Temple and Schur bounds for V₅ as a strip of 3 edge-sharing triangles

All 5 sites are V⁴⁺ (s = 1/2). H = Σ J Sᵢ·Sⱼ over 7 bonds (model values, cm⁻¹):
J = 120 on 2–3, 3–4, 4–5
J = 90 on 1–2
J = 70 on 1–3, 3–5
J = 60 on 2–4
Bound E(S), the lowest energy of total spin S, and find the ground state's spin.

Bounds are rounded outwards (lower ones down, upper ones up), and the squared elements w and the terms of Schur's sum are rounded up. Errors and differences come from the printed numbers.

With S(…) summing spins, H is H₀ = 120 S₄·S₅ + 120 S₂·S₃ + 70 S(1,4,5)·S(2,3) plus V = 20 S₁·S₂ − 10 S₂·S₄ − 70 S₂·S₅ + 50 S₃·S₄. If S(4,5), S(1,4,5) and S(2,3) have spins a, b and c, H₀ has Kambe's levels ε = 60 a(a+1) − 35 b(b+1) + 25 c(c+1) + 35 S(S+1) − 180. Piece by piece,
  20 S₁·S₂ ≥ −20×(1/2)×(1/2 + 1) = −15
  −10 S₂·S₄ ≥ −10×(1/2)×(1/2) = −2.5
  −70 S₂·S₅ ≥ −70×(1/2)×(1/2) = −17.5
  50 S₃·S₄ ≥ −50×(1/2)×(1/2 + 1) = −37.5
So V ≥ −15 − 2.5 − 17.5 − 37.5 = −72.5.

By Weyl, a sector's nth level is at least its nth ε − 72.5; ρ is this bound for n = 2. Its first Kambe state has ⟨H⟩ = η ≥ E, where each bond of V adds J × projection factors × the dot product of the groups it joins. V's squared elements w to other states follow from 6j symbols, and only nonzero ones are listed. Temple gives E ≥ η − Σw/(ρ − η) if η < ρ. The Schur complement gives E ≥ L if L < ρ and Σ w/(ε − 72.5 − L) ≤ η − L.

S = 1/2, 5 multiplets: (a, b, c) = (0, 1/2, 0) at ε = −180, (0, 1/2, 1) at −130, (1, 3/2, 1) at −115, (1, 1/2, 0) at −60, …
  η = −180 + 0 + 0 + 0 + 0 = −180, and ρ = −202.5.
  To (0, 1/2, 1) at −130: w = 20²×3/16 = 75
  To (1, 3/2, 1) at −115: w = (−10 + 70 − 50)²×1/8 = 12.5
  To (1, 1/2, 1) at −10: w = (−10 + 70 − 50)²×1/16 = 6.25
  Temple fails, as η ≥ ρ.
  Schur: L = −205.53 works, as 75/3.03 + 12.5/18.03 + 6.25/123.03 ≤ 24.753 + 0.694 + 0.051 = 25.498 ≤ 25.53.

S = 3/2, 4 multiplets: (a, b, c) = (1, 3/2, 0) at ε = −60, (0, 1/2, 1) at −25, (1, 3/2, 1) at −10, (1, 1/2, 1) at 95.
  η = −60 + 0 + 0 + 0 + 0 = −60, and ρ = −97.5.
  To (0, 1/2, 1) at −25: w = (−10 + 70 − 50)²×1/16 = 6.25
  To (1, 3/2, 1) at −10: w = (20 − 10 − 70 − 50)²×5/48 < 1260.5
  To (1, 1/2, 1) at 95: w = (2×20 + 10 + 70 + 50)²×1/48 < 602.09
  Temple fails, as η ≥ ρ.
  Schur: L = −110.33 works, as 6.25/12.83 + 1260.5/27.83 + 602.09/132.83 ≤ 0.4872 + 45.2929 + 4.5328 = 50.3129 ≤ 50.33.

Diagonalization certifies −182.497 ≤ E(1/2) ≤ −182.496. Errors from that upper end, relative to η − E ≈ −180 + 182.496 = 2.496, with Schur and Ritz keeping the lowest Kambe states exactly:
  Weyl: ≥ −252.5 (2805%)
  1 state: ≥ −205.53 (923%), ≤ −180 (100%)
  2 states: ≥ −197.83 (614%), ≤ −181.79 (28%)
  3 states: ≥ −183.13 (25%), ≤ −181.81 (27%)
  4 states: ≥ −183.70 (48%), ≤ −181.81 (27%)
Schur's bound holds at every size, but need not rise with it.
Second-order perturbation theory, −180 − 75/50 − 12.5/65 − 6.25/170 ≈ −181.73, is too high by 31% of η − E.

For other spins Weyl gives E(5/2) ≥ 92.5 from (1, 3/2, 1). So S = 1/2 is lowest, by between −110.33 + 182.496 = 72.166 and −60 + 182.497 = 122.497 cm⁻¹.